Kerr modes with pair creation on a bow tie

The a are boson annihilation operators, with no limit on the numbers n = a†a. Enclose the lowest eigenvalue E₀ of
  (a) H = a₃†a₃ + 2a₁†²a₁² + a₂†²a₂² + a₃†²a₃² + a₄†²a₄² + 2a₅†²a₅² − (4a₁a₂ + a₁a₃ + 6a₁² + 6a₂a₃ + 4a₂² + 6a₃a₄ + a₃a₅ + 2a₃² + 4a₄a₅ + 4a₄² + 6a₅² + h.c.)
  (b) H = −8a₁†a₁ − 4a₂†a₂ − 4a₃†a₃ − 4a₄†a₄ − 8a₅†a₅ + 2a₁†²a₁² + a₂†²a₂² + a₃†²a₃² + a₄†²a₄² + 2a₅†²a₅² − (4a₁a₂ + 2a₁a₃ + 12a₁² + 3a₂a₃ + 4a₂² + 3a₃a₄ + 2a₃a₅ + 4a₄a₅ + 4a₄² + 12a₅² + h.c.)
  (c) H = 2a₁†²a₁² + 2a₂†²a₂² + a₃†²a₃² + 2a₄†²a₄² + 2a₅†²a₅² − (3a₁a₂ + a₁a₃ + 8a₁² + a₂a₃ + 8a₂² + a₃a₄ + a₃a₅ + 2a₃² + 3a₄a₅ + 8a₄² + 8a₅² + h.c.)

(a) With |A|² = A†A, put each term that changes the n's into a square:
  (2/3)|3a₁ − 2a₂†|² = 8/3 + 6a₁†a₁ + (8/3)a₂†a₂ − (4a₁a₂ + h.c.)
  (1/6)|3a₁ − 2a₃†|² = 2/3 + (3/2)a₁†a₁ + (2/3)a₃†a₃ − (a₁a₃ + h.c.)
  6|a₂ − a₃†|² = 6 + 6a₂†a₂ + 6a₃†a₃ − (6a₂a₃ + h.c.)
  6|a₃ − a₄†|² = 6 + 6a₃†a₃ + 6a₄†a₄ − (6a₃a₄ + h.c.)
  |a₃ − a₅†|² = 1 + a₃†a₃ + a₅†a₅ − (a₃a₅ + h.c.)
  (1/3)|3a₄ − 4a₅†|² = 16/3 + 3a₄†a₄ + (16/3)a₅†a₅ − (4a₄a₅ + h.c.)
  (6/5)|−5 + a₁²|² = 30 + (6/5)a₁†²a₁² − (6a₁² + h.c.)
  (1/2)|−8 + a₂²|² = 32 + (1/2)a₂†²a₂² − (4a₂² + h.c.)
  (1/4)|−8 + a₃²|² = 16 + (1/4)a₃†²a₃² − (2a₃² + h.c.)
  (1/2)|−8 + a₄²|² = 32 + (1/2)a₄†²a₄² − (4a₄² + h.c.)
  (6/5)|−5 + a₅²|² = 30 + (6/5)a₅†²a₅² − (6a₅² + h.c.)
Since a†²a² = n(n − 1), what is left is −485/3 and a function of each whole number n:
  (4/5)n₁(n₁ − 1) − (15/2)n₁ ≥ −43/2, at n₁ = 5
  (1/2)n₂(n₂ − 1) − (26/3)n₂ ≥ −42, at n₂ = 9
  (3/4)n₃(n₃ − 1) − (38/3)n₃ ≥ −60, at n₃ = 9
  (1/2)n₄(n₄ − 1) − 9n₄ ≥ −45, at n₄ = 9
  (4/5)n₅(n₅ − 1) − (19/3)n₅ ≥ −236/15, at n₅ = 4
The squares are nonnegative, so adding all this gives E₀ ≥ −3459/10 = −345.9.

For an upper bound, take coherent states with α = (2, 3, 3, 3, 2), which replace each a and a† by its α. Then ⟨H⟩ = 9 + 2·16 + 81 + 81 + 81 + 2·16 − 8·6 − 2·6 − 12·4 − 12·9 − 8·9 − 12·9 − 2·6 − 4·9 − 8·6 − 8·9 − 12·4 = −296.

Hence −345.9 ≤ E₀ ≤ −296, a gap of 17% of the trial energy's depth below the vacuum (at 0).

(b) Take
  4|a₁ − a₂†|² = 4 + 4a₁†a₁ + 4a₂†a₂ − (4a₁a₂ + h.c.)
  2|a₁ − a₃†|² = 2 + 2a₁†a₁ + 2a₃†a₃ − (2a₁a₃ + h.c.)
  3|a₂ − a₃†|² = 3 + 3a₂†a₂ + 3a₃†a₃ − (3a₂a₃ + h.c.)
  3|a₃ − a₄†|² = 3 + 3a₃†a₃ + 3a₄†a₄ − (3a₃a₄ + h.c.)
  2|a₃ − a₅†|² = 2 + 2a₃†a₃ + 2a₅†a₅ − (2a₃a₅ + h.c.)
  4|a₄ − a₅†|² = 4 + 4a₄†a₄ + 4a₅†a₅ − (4a₄a₅ + h.c.)
  (6/5)|−10 + a₁²|² = 120 + (6/5)a₁†²a₁² − (12a₁² + h.c.)
  (4/9)|−9 + a₂²|² = 36 + (4/9)a₂†²a₂² − (4a₂² + h.c.)
  (4/9)|−9 + a₄²|² = 36 + (4/9)a₄†²a₄² − (4a₄² + h.c.)
  (6/5)|−10 + a₅²|² = 120 + (6/5)a₅†²a₅² − (12a₅² + h.c.)
What is left is −330 and
  (4/5)n₁(n₁ − 1) − 14n₁ ≥ −342/5, at n₁ = 9
  (5/9)n₂(n₂ − 1) − 11n₂ ≥ −60, at n₂ = 10
  n₃(n₃ − 1) − 14n₃ ≥ −56, at n₃ = 7
  (5/9)n₄(n₄ − 1) − 11n₄ ≥ −60, at n₄ = 10
  (4/5)n₅(n₅ − 1) − 14n₅ ≥ −342/5, at n₅ = 9
So E₀ ≥ −3214/5 = −642.8.

For an upper bound, take coherent states with α = (3, 3, 2.5, 3, 3). Then ⟨H⟩ = −8·9 − 4·9 − 4·6.25 − 4·9 − 8·9 + 2·81 + 81 + 39.0625 + 81 + 2·81 − 8·9 − 4·7.5 − 24·9 − 6·7.5 − 8·9 − 6·7.5 − 4·7.5 − 8·9 − 8·9 − 24·9 = −585.9375.

Hence −642.8 ≤ E₀ ≤ −585.9375, a gap of 9.7% of the trial energy's depth below the vacuum (at 0).

(c) Take
  3|a₁ − a₂†|² = 3 + 3a₁†a₁ + 3a₂†a₂ − (3a₁a₂ + h.c.)
  |a₁ − a₃†|² = 1 + a₁†a₁ + a₃†a₃ − (a₁a₃ + h.c.)
  |a₂ − a₃†|² = 1 + a₂†a₂ + a₃†a₃ − (a₂a₃ + h.c.)
  |a₃ − a₄†|² = 1 + a₃†a₃ + a₄†a₄ − (a₃a₄ + h.c.)
  |a₃ − a₅†|² = 1 + a₃†a₃ + a₅†a₅ − (a₃a₅ + h.c.)
  3|a₄ − a₅†|² = 3 + 3a₄†a₄ + 3a₅†a₅ − (3a₄a₅ + h.c.)
  (8/5)|−5 + a₁²|² = 40 + (8/5)a₁†²a₁² − (8a₁² + h.c.)
  (8/5)|−5 + a₂²|² = 40 + (8/5)a₂†²a₂² − (8a₂² + h.c.)
  (1/2)|−4 + a₃²|² = 8 + (1/2)a₃†²a₃² − (2a₃² + h.c.)
  (8/5)|−5 + a₄²|² = 40 + (8/5)a₄†²a₄² − (8a₄² + h.c.)
  (8/5)|−5 + a₅²|² = 40 + (8/5)a₅†²a₅² − (8a₅² + h.c.)
What is left is −178 and
  (2/5)n₁(n₁ − 1) − 4n₁ ≥ −12, at n₁ = 5
  (2/5)n₂(n₂ − 1) − 4n₂ ≥ −12, at n₂ = 5
  (1/2)n₃(n₃ − 1) − 4n₃ ≥ −10, at n₃ = 4
  (2/5)n₄(n₄ − 1) − 4n₄ ≥ −12, at n₄ = 5
  (2/5)n₅(n₅ − 1) − 4n₅ ≥ −12, at n₅ = 5
So E₀ ≥ −236.

For an upper bound, take coherent states with α = (2.2, 2.2, 2, 2.2, 2.2). Then ⟨H⟩ = 2·23.4256 + 2·23.4256 + 16 + 2·23.4256 + 2·23.4256 − 6·4.84 − 2·4.4 − 16·4.84 − 2·4.4 − 16·4.84 − 2·4.4 − 2·4.4 − 4·4 − 6·4.84 − 16·4.84 − 16·4.84 = −215.6352.

Hence −236 ≤ E₀ ≤ −215.6352, a gap of 9.4% of the trial energy's depth below the vacuum (at 0).